Bounds on LiHe₂H⁶⁺ (line with spacings R, 3R/2 and R, R = 1.25 bohr) carried over from other molecules

Two electrons move in the continuum around fixed nuclei: He(1), Li, He(2) and H lie on a line in that order, with spacings R, 3R/2 and R, where R = 1.25. In atomic units Ĥ = h₁ + h₂ + 1/r₁₂, with h = −∇²/2 − 2/r_He(1) − 3/r_Li − 2/r_He(2) − 1/r_H. Energies omit the nuclear repulsion, 2/1.25 + 6/1.25 + 6/1.875 + 3/3.125 + 4/3.125 + 2/4.375 ≈ 12.297. The point group is C∞v, of whose rotations about the z axis only multiples of 45° are used to sort the states. How well do certified results for other charges and sizes bound the energy E of its lowest singlet and triplet, with no new integral?

Bounds are rounded outwards (lower ones down, upper ones up), with L/κ and its weighted sum rounded down and the cost of missing charge up. Percentages come from the printed numbers.

Let another molecule have the certified lower bound L, and fit on some of these centres when enlarged κ times. Scaling gives κT − ΣZ/r + 1/r₁₂ ≥ L/κ with its charges Z, where T is the kinetic energy. From a library of solved molecules of comparable charge and size, a linear program picks some, with weights w that use no more repulsion than Ĥ has (Σw ≤ 1), and leave a share t = 1 − Σwκ ≥ 0 of T. If charges totalling z are missing once w is rounded down, they and tT are bounded like a hydrogenic atom, which costs z²/t for singlets and 5z²/(8t) for triplets. Then E is at least Σ wL/κ less that cost. Each row names a molecule, its charges and the centres that it is put on, and κ is the first two centres' distance here over that in the molecule (rounded up if irrational).

singlets of diatomics | L | κ | Z at He(1) | Z at Li | Z at He(2) | Z at H | L/κ | w
Li₂⁴⁺ (3, 3) on He(1), Li | −11.539 | 1.25/2 = 0.625 | 3 | 3 | 0 | 0 | −18.463 | 0.4
Li₂⁴⁺ (3, 3) on He(2), H | −11.539 | 1.25/2 = 0.625 | 0 | 0 | 3 | 3 | −18.463 | 0.066
Li₂⁴⁺ (3, 3) on Li, He(2) | −10.670 | 1.875/3 = 0.625 | 0 | 3 | 3 | 0 | −17.072 | 0.093
B₂⁸⁺ (5, 5) on He(1), He(2) | −29.508 | 3.125/2 = 1.5625 | 5 | 0 | 5 | 0 | −18.886 | 0.16
B₂⁸⁺ (5, 5) on Li, H | −29.508 | 3.125/2 = 1.5625 | 0 | 5 | 0 | 5 | −18.886 | 0.16
C₂¹⁰⁺ (6, 6) on Li, He(2) | −43.354 | 1.875/1.5 = 1.25 | 0 | 6 | 6 | 0 | −34.684 | 0.12
weighted sum |  | 0.999375 | 2 | 2.999 | 1.997 | 0.998 | −20.3971 | 0.999

With z = 0.001 + 0.003 + 0.002 and t = 0.000625, E ≥ −20.3971 − 0.0576 = −20.4547.

singlets of up to three centres | L | κ | Z at He(1) | Z at Li | Z at He(2) | Z at H | L/κ | w
Li₂He⁶⁺ (3, 2, 3) on He(1), Li, He(2) | −14.731 | 1.25/1 = 1.25 | 3 | 2 | 3 | 0 | −11.785 | 0.25
Li₂He⁶⁺ (3, 2, 3) on H, He(2), Li | −14.731 | 1.25/1 = 1.25 | 0 | 3 | 2 | 3 | −11.785 | 0.25
Li₂⁴⁺ (3, 3) on He(1), Li | −11.539 | 1.25/2 = 0.625 | 3 | 3 | 0 | 0 | −18.463 | 0.25
Be₂⁶⁺ (4, 4) on Li, He(2) | −18.805 | 1.875/2.5 = 0.75 | 0 | 4 | 4 | 0 | −25.074 | 0.125
C₂¹⁰⁺ (6, 6) on He(1), Li | −44.857 | 1.25/1.25 = 1 | 6 | 6 | 0 | 0 | −44.857 | 1/12
C₂¹⁰⁺ (6, 6) on He(2), H | −44.857 | 1.25/1.25 = 1 | 0 | 0 | 6 | 6 | −44.857 | 1/24
weighted sum |  | 1 | 2 | 3 | 2 | 1 | −19.2497 | 1

No charge is missing, so E ≥ −19.2497.

singlets of up to four centres | L | κ | Z at He(1) | Z at Li | Z at He(2) | Z at H | L/κ | w
Li₂H₂⁶⁺ (3, 3, 1, 1) on He(1), Li, He(2), H | −14.911 | 1.25/1.25 = 1 | 3 | 3 | 1 | 1 | −14.911 | 1/3
Li₃He⁹⁺ (3, 3, 3, 2) on He(1), Li, He(2), H | −19.904 | 1.25/1 = 1.25 | 3 | 3 | 3 | 2 | −15.924 | 1/3
LiHe³⁺ (3, 2) on Li, He(2) | −8.896 | 1.875/2.5 = 0.75 | 0 | 3 | 2 | 0 | −11.862 | 1/3
weighted sum |  | 1 | 2 | 3 | 2 | 1 | −14.2324 | 1

No charge is missing, so E ≥ −14.2324. From above, the library's best singlet trial function for this shape, that of LiHeH₂⁵⁺ (2, 3, 1, 1) on He(1), Li, He(2), H, with κ = 1, has T ≤ 7.092, 1/r₁₂ ≤ 1.480 and Σ1/r ≥ 1.936 at He(1), 5.141 at Li, 1.008 at He(2) and 0.616 at H, so E ≤ 7.092 + (1.480 − 2·1.936 − 3·5.141 − 2·1.008 − 0.616) ≤ −13.355.

triplets of diatomics | L | κ | Z at He(1) | Z at Li | Z at He(2) | Z at H | L/κ | w
Li₂⁴⁺ (3, 3) on He(1), Li | −11.508 | 1.25/2 = 0.625 | 3 | 3 | 0 | 0 | −18.413 | 0.4
Li₂⁴⁺ (3, 3) on He(2), H | −11.508 | 1.25/2 = 0.625 | 0 | 0 | 3 | 3 | −18.413 | 0.066
Li₂⁴⁺ (3, 3) on Li, He(2) | −10.670 | 1.875/3 = 0.625 | 0 | 3 | 3 | 0 | −17.072 | 0.093
B₂⁸⁺ (5, 5) on He(1), He(2) | −29.508 | 3.125/2 = 1.5625 | 5 | 0 | 5 | 0 | −18.886 | 0.16
B₂⁸⁺ (5, 5) on Li, H | −29.508 | 3.125/2 = 1.5625 | 0 | 5 | 0 | 5 | −18.886 | 0.16
C₂¹⁰⁺ (6, 6) on Li, He(2) | −43.352 | 1.875/1.5 = 1.25 | 0 | 6 | 6 | 0 | −34.682 | 0.12
weighted sum |  | 0.999375 | 2 | 2.999 | 1.997 | 0.998 | −20.3736 | 0.999

With z = 0.001 + 0.003 + 0.002 and t = 0.000625, E ≥ −20.3736 − 0.0360 = −20.4096.

triplets of up to three centres | L | κ | Z at He(1) | Z at Li | Z at He(2) | Z at H | L/κ | w
Li₂He⁶⁺ (3, 2, 3) on He(1), Li, He(2) | −14.622 | 1.25/1 = 1.25 | 3 | 2 | 3 | 0 | −11.698 | 0.224
Li₂He⁶⁺ (3, 2, 3) on H, He(2), Li | −14.622 | 1.25/1 = 1.25 | 0 | 3 | 2 | 3 | −11.698 | 0.288
BeLi⁵⁺ (4, 3) on He(1), Li | −15.518 | 1.25/2 = 0.625 | 4 | 3 | 0 | 0 | −24.829 | 0.128
BeLi⁵⁺ (4, 3) on H, He(2) | −15.518 | 1.25/2 = 0.625 | 0 | 0 | 3 | 4 | −24.829 | 0.033
Be₂⁶⁺ (4, 4) on Li, He(2) | −18.805 | 1.875/2.5 = 0.75 | 0 | 4 | 4 | 0 | −25.074 | 0.162
BBe⁷⁺ (5, 4) on He(1), Li | −25.865 | 1.25/1.5 = 5/6 | 5 | 4 | 0 | 0 | −31.038 | 0.162
weighted sum |  | 0.997125 | 1.994 | 2.992 | 1.995 | 0.996 | −19.0770 | 0.997

With z = 0.006 + 0.008 + 0.005 + 0.004 and t = 0.002875, E ≥ −19.0770 − 0.1150 = −19.1920.

triplets of up to four centres | L | κ | Z at He(1) | Z at Li | Z at He(2) | Z at H | L/κ | w
LiH₃⁴⁺ (1, 3, 1, 1) on He(1), Li, He(2), H | −8.147 | 1.25/1.5 = 5/6 | 1 | 3 | 1 | 1 | −9.777 | 1/6
BH₃⁶⁺ (1, 5, 1, 1) on He(1), Li, He(2), H | −18.201 | 1.25/1.25 = 1 | 1 | 5 | 1 | 1 | −18.201 | 1/6
Li₃H⁸⁺ (3, 3, 3, 1) on He(1), Li, He(2), H | −18.361 | 1.25/1 = 1.25 | 3 | 3 | 3 | 1 | −14.689 | 4/9
Li₃He⁹⁺ (3, 3, 3, 2) on He(1), Li, He(2), H | −19.726 | 1.25/1 = 1.25 | 3 | 3 | 3 | 2 | −15.781 | 1/9
weighted sum |  | 1 | 2 | 3 | 2 | 1 | −12.9449 | 8/9

No charge is missing, so E ≥ −12.9449. From above, the library's best triplet trial function for this shape, that of LiHeH₂⁵⁺ (1, 3, 2, 1) on He(1), Li, He(2), H, with κ = 1, has T ≤ 6.700, 1/r₁₂ ≤ 0.525 and Σ1/r ≥ 1.142 at He(1), 3.544 at Li, 2.578 at He(2) and 1.141 at H, so E ≤ 6.700 + (0.525 − 2·1.142 − 3·3.544 − 2·2.578 − 1.141) ≤ −11.988.

Solving this system directly shows the losses. In brackets is each bound's distance from the direct upper bound, relative to the ionization energy (the ion's ground energy, from a separate trial function, less this level's upper bound: −7.521 + 13.377 = 5.856 for ¹Σ⁺, −7.521 + 12.046 = 4.525 for ³Σ⁺):

spin | direct enclosure | direct, without electron repulsion | carried lower bounds | carried upper bound
singlet | [−13.3773102, −13.3772412] | −15.052 (29%) | −20.4547 (121%), −19.2497 (100%), −14.2324 (15%) | −13.355 (0.38%)
triplet | [−12.04733, −12.04617] | −12.648 (13%) | −20.4096 (185%), −19.1920 (158%), −12.9449 (20%) | −11.988 (1.3%)

The carried bounds alone put the triplet at least 0.4101 above the singlet.